Bounds from concavity in the Hubbard model on the trimerized chain at n = 1

Spin-½ electrons move on an infinite one-dimensional lattice with sites A, B and C in each cell. Each cell's bonds, with the far end's cell offset in brackets, are of two types:
  α (in trimers): A–B, B–C, with t = 1
  β (between trimers): C–A(1), with t = 0.5
Each site has two bonds.

  H = −Σ_bonds t T_ij + Σ_sites (U/2) q_i²,

with T_ij = Σ_σ (c†_iσ c_jσ + h.c.) and q_i = n_i − 1. Here U = 8. There is n = 1 electron per site, and e is the ground-state energy per site. Let x = 0.5 be the hopping on the β bonds. What do energy bounds at other values of x prove about w = ⟨∂H/∂x⟩ per site, in any ground state at x = 0.5?

Bounds on e and w are rounded outwards (lower ones down, upper ones up). Gaps come from the printed numbers.

Here w = −(1/3)⟨T_ij on β bonds⟩, averaged over equivalent terms. The ground state at x = 0.5 is a trial state at any other x, so e(x) ≤ e(0.5) + (x − 0.5)w. A lower bound at a larger x therefore limits w from below, and one at a smaller x from above.

Lower bounds come from Anderson's argument. In a symmetry-averaged state equivalent terms have equal means, so one cell of H has the same mean as any cluster operator h with the same total coefficient for each type of term. That mean is at least the lowest level of h over all particle numbers. The equivalent sites are A ~ C. The coefficients are optimized on the sites B0 C0 A1 B1, and then on B0 C0 A1 B1 C1 A2 B2, there with T_ij and S_i·S_j allowed on further pairs (S_i the spin at i), in 1 s a point. Sites are named by position, so B1 is site B of cell 1. Upper bounds are from matrix-product states of bond dimension up to 56. The gap between the two is given relative to the energy that the upper bound gains over uncorrelated sites, filled at random so as to minimize just the on-site terms. These have energy 0.

At x = 0.5, with sites numbered from 1 as listed, the coefficients on four sites round to
  h = −2(T_12 + T_34)/2 − 0.5 T_23 + 8(q_2² + q_3²)/2 + 4(q_1² + q_4²)/2.
With 0, 1, 2, … electrons the lowest levels are about 12.00, 7.15, 3.03, 0.82, −1.248, 0.82, 3.03, 7.15, 12.00. The proved minimum gives e ≥ −1.2478/3 ≥ −0.4160.

At x = 1, the coefficients on four sites round to
  h = −2(T_12 + T_34)/2 − T_23 + 8(q_2² + q_3²)/2 + 4(q_1² + q_4²)/2.
The levels are about 12.00, 6.70, 2.66, 0.50, −1.382, 0.50, 2.66, 6.70, 12.00. The proved minimum gives e ≥ −1.3818/3 = −0.4606.

The table's other lower bounds, including all those on 7 sites, come from separate certificates that are not shown. Unless stated otherwise, what follows uses the better lower bound in each row.
x | lower bound, 4 sites | lower bound, 7 sites | upper bound | gap
0 | −0.4038 | −0.2360 | – | –
0.125 | −0.4045 | −0.2374 | – | –
0.25 | −0.4067 | −0.2419 | −0.2406 | 0.54%
0.375 | −0.4105 | −0.2494 | – | –
0.5 | −0.4160 | −0.2599 | −0.2559 | 1.6%
0.75 | −0.4331 | −0.2905 | – | –
1 | −0.4606 | −0.3350 | −0.3275 | 2.3%
1.5 | −0.5607 | −0.4708 | – | –
2 | −0.7294 | −0.6657 | – | –

The chords from x = 0.5 are:
  to 0: w ≤ (−0.2559 + 0.2360)/0.5 ≤ −0.039
  to 0.125: w ≤ (−0.2559 + 0.2374)/0.375 ≤ −0.049
  to 0.25: w ≤ (−0.2559 + 0.2419)/0.25 ≤ −0.056
  to 0.375: w ≤ (−0.2559 + 0.2494)/0.125 ≤ −0.052
  to 0.75: w ≥ (−0.2905 + 0.2559)/0.25 ≥ −0.139
  to 1: w ≥ (−0.3350 + 0.2559)/0.5 ≥ −0.159
  to 1.5: w ≥ (−0.4708 + 0.2559) ≥ −0.215
  to 2: w ≥ (−0.6657 + 0.2559)/1.5 ≥ −0.274
So −0.139 ≤ w ≤ −0.056, from x = 0.75 and 0.25. The trial state has −0.085 (uncertified). With four sites the range is −0.305 to 0.296. The short chord to 0.375 is not the best, and over so small a step the gap 0.004 amounts to 0.032 in w.

At x = 0.25 the best chords go to 0.375 and 0.125: w ≥ (−0.2494 + 0.2406)/0.125 ≥ −0.071 and w ≤ (−0.2406 + 0.2374)/0.125 ≤ −0.025, against −0.039 in the trial state.
At x = 1 the best chords go to 1.5 and 0.75: w ≥ (−0.4708 + 0.3275)/0.5 ≥ −0.287 and w ≤ (−0.3275 + 0.2905)/0.25 ≤ −0.148, against −0.207 in the trial state.
Thus w falls by at least 0.077 from x = 0.25 to 1. Concavity also fills in the table: e(0.625) is at least the average of −0.2599 and −0.2905, so at least −0.2752, and at most −0.2559 + 0.125 × (−0.056) ≤ −0.2629.